Testing the harmonic approximation for a well between two plateaus

(a) A particle on the line has H = −d²/dx² + V with V = −(1/4) tanh⁴x + (1/4) tanh³x + 12 tanh²x (ħ²/2m = 1). E₀ is its lowest energy. Let C be the estimate of E₀ from the harmonic approximation at the minimum of V. Prove or refute the claim E₀ ≥ C.
(b) As in (a), with V = −2 tanh⁴x + (1/4) tanh³x + 12 tanh²x.
(c) As in (a), with V = −4 tanh⁴x + (1/4) tanh³x + 12 tanh²x.

Bounds are rounded outwards (lower ones down, upper ones up), and in the proof C is rounded towards E₀. Gaps and percentages come from the rounded numbers as printed.

(a) Put t = tanh x ∈ (−1, 1), so that t′ = 1 − t² and V = −t⁴/4 + t³/4 + 12t², which tends to 23/2 on the left and 12 on the right.

V has its least value 0 at t = 0, where its second derivative in x is 24. So C = √12 = 2√3 > 3.4641.

Take ψ = φ = sech³x, so that ψ′/φ = −3t. Averaging over the normalized φ², (n + 6)⟨tⁿ⁺¹⟩ = n⟨tⁿ⁻¹⟩, so ⟨t²⟩ = 1/7, ⟨t³⟩ = 0 and ⟨t⁴⟩ = 1/21. Then
  kinetic = ⟨9t²⟩ = 9/7
  potential = ⟨−t⁴/4 + t³/4 + 12t²⟩ = −1/84 + 12/7 = 143/84
and E₀ ≤ 9/7 + 143/84 = 251/84 < 2.9881. That is less than C, so the claim is false.

A valid lower bound. For real W(x), integrating ‖ψ′ + Wψ‖² by parts gives H = A†A + U, with A = d/dx + W and U = V + W′ − W². As A†A ≥ 0, E₀ ≥ inf U, and a number lies under U if the difference can be written with no negative term. With W = bt³ + at, U = −b²t⁶ − (2ab + 3b + 1/4)t⁴ + t³/4 + (−a² − a + 3b + 12)t² + a, and inf U is largest near a = 2.97 and b = −0.0523. For W = 89t/30 − t³/20,
  W′ = 3t⁴/20 − 187t²/60 + 89/30 and W² = t⁶/400 − 89t⁴/300 + 7921t²/900
  U = −t⁶/400 + 59t⁴/300 + t³/4 + 37t²/450 + 89/30
  U − 89/30 = −t⁶/400 + 59t⁴/300 + t³/4 + 37t²/450 = (225/1184)t²(t + 148/225)² + (1/400)t⁴(t + 1)(1 − t) + 367t⁴/88800 ≥ 0
so E₀ ≥ 89/30 > 2.9666.

So 2.9666 ≤ E₀ ≤ 2.9881, a gap of 0.72% of the zero-point energy. Numerically (uncertified) E₀ ≈ 2.98777. On the same scale the lower bound misses it by 0.71%, and the upper by 0.011%. C ≈ 3.46410 lies above the numerical E₀ by 16% of that scale.

(b) Put t = tanh x ∈ (−1, 1), so that t′ = 1 − t² and V = −2t⁴ + t³/4 + 12t², which tends to 39/4 on the left and 41/4 on the right.

V has its least value 0 at t = 0, where its second derivative in x is 24. So C = √12 = 2√3 > 3.4641.

Take ψ = φ = sech³x, so that ψ′/φ = −3t. Averaging over the normalized φ², (n + 6)⟨tⁿ⁺¹⟩ = n⟨tⁿ⁻¹⟩, so ⟨t²⟩ = 1/7, ⟨t³⟩ = 0 and ⟨t⁴⟩ = 1/21. Then
  kinetic = ⟨9t²⟩ = 9/7
  potential = ⟨−2t⁴ + t³/4 + 12t²⟩ = −2/21 + 12/7 = 34/21
and E₀ ≤ 9/7 + 34/21 = 61/21 < 2.9048. That is less than C, so the claim is false.

A valid lower bound. With W = bt³ + at, U = −b²t⁶ − (2ab + 3b + 2)t⁴ + t³/4 + (−a² − a + 3b + 12)t² + a, and inf U is largest near a = 2.88 and b = −0.258. For W = 23t/8 − 21t³/80,
  W′ = 63t⁴/80 − 293t²/80 + 23/8 and W² = 441t⁶/6400 − 483t⁴/320 + 529t²/64
  U = −441t⁶/6400 + 19t⁴/64 + t³/4 + 23t²/320 + 23/8
  U − 23/8 = −441t⁶/6400 + 19t⁴/64 + t³/4 + 23t²/320 = (5/23)t²(t + 23/40)² + (441/6400)t⁴(t + 1)(1 − t) + 1557t⁴/147200 ≥ 0
so E₀ ≥ 23/8 = 2.875.

So 2.8750 ≤ E₀ ≤ 2.9048, a gap of 1.0% of the zero-point energy. Numerically (uncertified) E₀ ≈ 2.89963. On the same scale the lower bound misses it by 0.85%, and the upper by 0.18%. C ≈ 3.46410 lies above the numerical E₀ by 19% of that scale.

(c) Put t = tanh x ∈ (−1, 1), so that t′ = 1 − t² and V = −4t⁴ + t³/4 + 12t², which tends to 31/4 on the left and 33/4 on the right.

V has its least value 0 at t = 0, where its second derivative in x is 24. So C = √12 = 2√3 > 3.464.

Take ψ = φ = sech³x, so that ψ′/φ = −3t. Averaging over the normalized φ², (n + 6)⟨tⁿ⁺¹⟩ = n⟨tⁿ⁻¹⟩, so ⟨t²⟩ = 1/7, ⟨t³⟩ = 0 and ⟨t⁴⟩ = 1/21. Then
  kinetic = ⟨9t²⟩ = 9/7
  potential = ⟨−4t⁴ + t³/4 + 12t²⟩ = −4/21 + 12/7 = 32/21
and E₀ ≤ 9/7 + 32/21 = 59/21 < 2.810. That is less than C, so the claim is false.

A valid lower bound. With W = bt³ + at, U = −b²t⁶ − (2ab + 3b + 4)t⁴ + t³/4 + (−a² − a + 3b + 12)t² + a, and inf U is largest near a = 2.76 and b = −0.529. For W = 277t/100 − 27t³/50,
  W′ = 81t⁴/50 − 439t²/100 + 277/100 and W² = 729t⁶/2500 − 7479t⁴/2500 + 76729t²/10000
  U = −729t⁶/2500 + 1529t⁴/2500 + t³/4 − 629t²/10000 + 277/100
  U − 551/200 = (t + 1/2)²[(t − 1/4)²[(t + 1)(2187/5000 − 729t/2500) + 373/8000] + (171t/10000 + 15631/640000)] + (213/160000 − 29t/40000) ≥ 0
so E₀ ≥ 551/200 = 2.755.

So 2.755 ≤ E₀ ≤ 2.810, a gap of 2.0% of the zero-point energy. Numerically (uncertified) E₀ ≈ 2.7875. On the same scale the lower bound misses it by 1.2%, and the upper by 0.81%. C ≈ 3.4641 lies above the numerical E₀ by 24% of that scale.